Is there a gap in a four-state chain with the moves 10 ↔ 22, 12 ↔ 30 ↔ 31 and 21 ↔ 32?

Each site of an infinite chain has the states |0⟩, |1⟩, |2⟩, |3⟩, and H = Σhᵢ, where hᵢ acts on 2 consecutive sites as P₁ + P₂ + 2P₃ + 2P₄, with orthogonal projectors on
P₁: 2|10⟩ − |22⟩
P₂: |12⟩ − 2|30⟩ + |31⟩
P₃: |21⟩ − 3|32⟩
P₄: the span of |02⟩, |13⟩, |23⟩
Bound Δ, the infimum of the positive spectrum over all finite defects and domain walls between zero-energy states.

All bounds are rounded outwards (lower ones down, upper ones up). The percentage width comes from the printed bounds.

Up to period 3, the repeating patterns on which no term acts are 0, 1 and 3.

Upper bounds. H maps a finite defect in such patterns only to other shapes and positions of it, and any positive level among these is at least Δ. A search of hundreds of defects for low levels gave these examples:
- …000 1 000… and …000 22 000… form a closed class, which stays in place. On it 5H = [[4,−2], [−2,11]]. Here the lowest level is (15 − √65)/10 ≤ 0.6938.
- …000 12 333…, …000 30 333… and …000 31 333… form a closed class, which stays in place. On it 6H = [[13,−2,1], [−2,4,−2], [1,−2,13]]. Here the lowest level is (9 − √33)/6 ≤ 0.5426.
- …000 11020 333… belongs to a closed class of 22 shapes, which stays in place. Here the lowest level is at most 0.0236513.

On 3 sites, h₁+h₂ splits the strings on which it acts into connected classes. Those with the lowest nonzero levels are:
101 221 232: [[4,−2,0], [−2,2,−3], [0,−3,19]]/5, characteristic polynomial 25x³ − 125x² + 109x − 8, eigenvalues 0.0808, 1.01, 3.90
102 210 222 320: [[14,0,−2,0], [0,5,−2,−3], [−2,−2,2,0], [0,−3,0,9]]/5, characteristic polynomial 125x⁴ − 750x³ + 1400x² − 820x + 72, eigenvalues 0.106, 0.887, 2.14, 2.87
112 130 131: [[1,−2,1], [−2,16,−2], [1,−2,13]]/6, characteristic polynomial (x − 2)(3x² − 9x + 1), eigenvalues (9 − √69)/6, 2, (9 + √69)/6
120 212 230 231 300 310 322: [[5,0,0,0,−10,5,0], [0,11,−10,5,0,0,−18], [0,−10,80,−10,0,0,0], [0,5,−10,65,0,0,0], [−10,0,0,0,20,−10,0], [5,0,0,0,−10,29,−12], [0,−18,0,0,0,−12,60]]/30, characteristic polynomial x(x − 2)(150x⁵ − 1050x⁴ + 2521x³ − 2414x² + 819x − 60), eigenvalues 0, 0.0996, 0.501, 1.21, 2, …
121 132 301 311: [[11,−18,−10,5], [−18,114,0,0], [−10,0,20,−10], [5,0,−10,5]]/30, characteristic polynomial x(30x³ − 150x² + 131x − 10), eigenvalues 0, 0.0843, 1.01, 3.90

Lower bounds. Let εₘ be the least nonzero level of m consecutive terms with open ends. Terms more than 1 apart commute, so their products are ≥ 0, and ‖h‖ ≤ 2. Squaring the block and adding its translates, as Knabe did, then gives Δ ≥ (mεₘ − 2)/(m − 1), which no length below makes positive. More flexibly, a semidefinite program makes Σᵢⱼhᵢhⱼ/(m − |i − j|) − γΣhᵢ/m + Y⊗1 − 1⊗Y ≥ 0 on the block, where Y acts on the excited states of m − 1 terms, within each class of strings that they connect. Over all translates Y cancels and only distant products are missing, so H² ≥ γH and Δ ≥ γ.
m | largest matrix | εₘ ≥ | in the class of | unknowns in Y | γ | seconds
2 | 7 | 0.0807 | 101 | 6 | fails (≈ −0.75) | 0.03
3 | 14 | 0.0242 | 1102 | 90 | fails (≈ −0.026) | 0.09
4 | 36 | 0.0236 | 11020 | 809 | 0.0236486 | 0.9
5 | 79 | 0.0236 | 110012 | 6681 | 0.0236495 | 37
6 | 167 | 0.0236 | 1100120 | – | not run | 0.9

What mattered at m = 4. Each version of that inequality is limited by a worst block state (uncertified), whose products at distance 0, 1, … add up to about the best γ, in units of its energy. With Y = 0 it has ≈0, ≈0, 50, 50% of its energy on successive terms, whereas Y forces equal shares.
version | % of its energy in the leading parts of h | products by distance | γ
Y = 0 | P₃: 50, P₄: 49, P₁: 1, P₂: <1 | 1.987, −2.537, ≈0, ≈0 | none
no products beyond distance 1 | P₂: 64, P₄: 35, P₁: 1 | 1.352, −1.682 | none
full | P₂: 37, P₁: 30, P₄: 29, P₃: 4 | 1.3297, −1.3281, 0.0220, ≈0 | 0.0236486

So 0.0236495 ≤ Δ ≤ 0.0236513, a width of 0.0076% of the upper bound.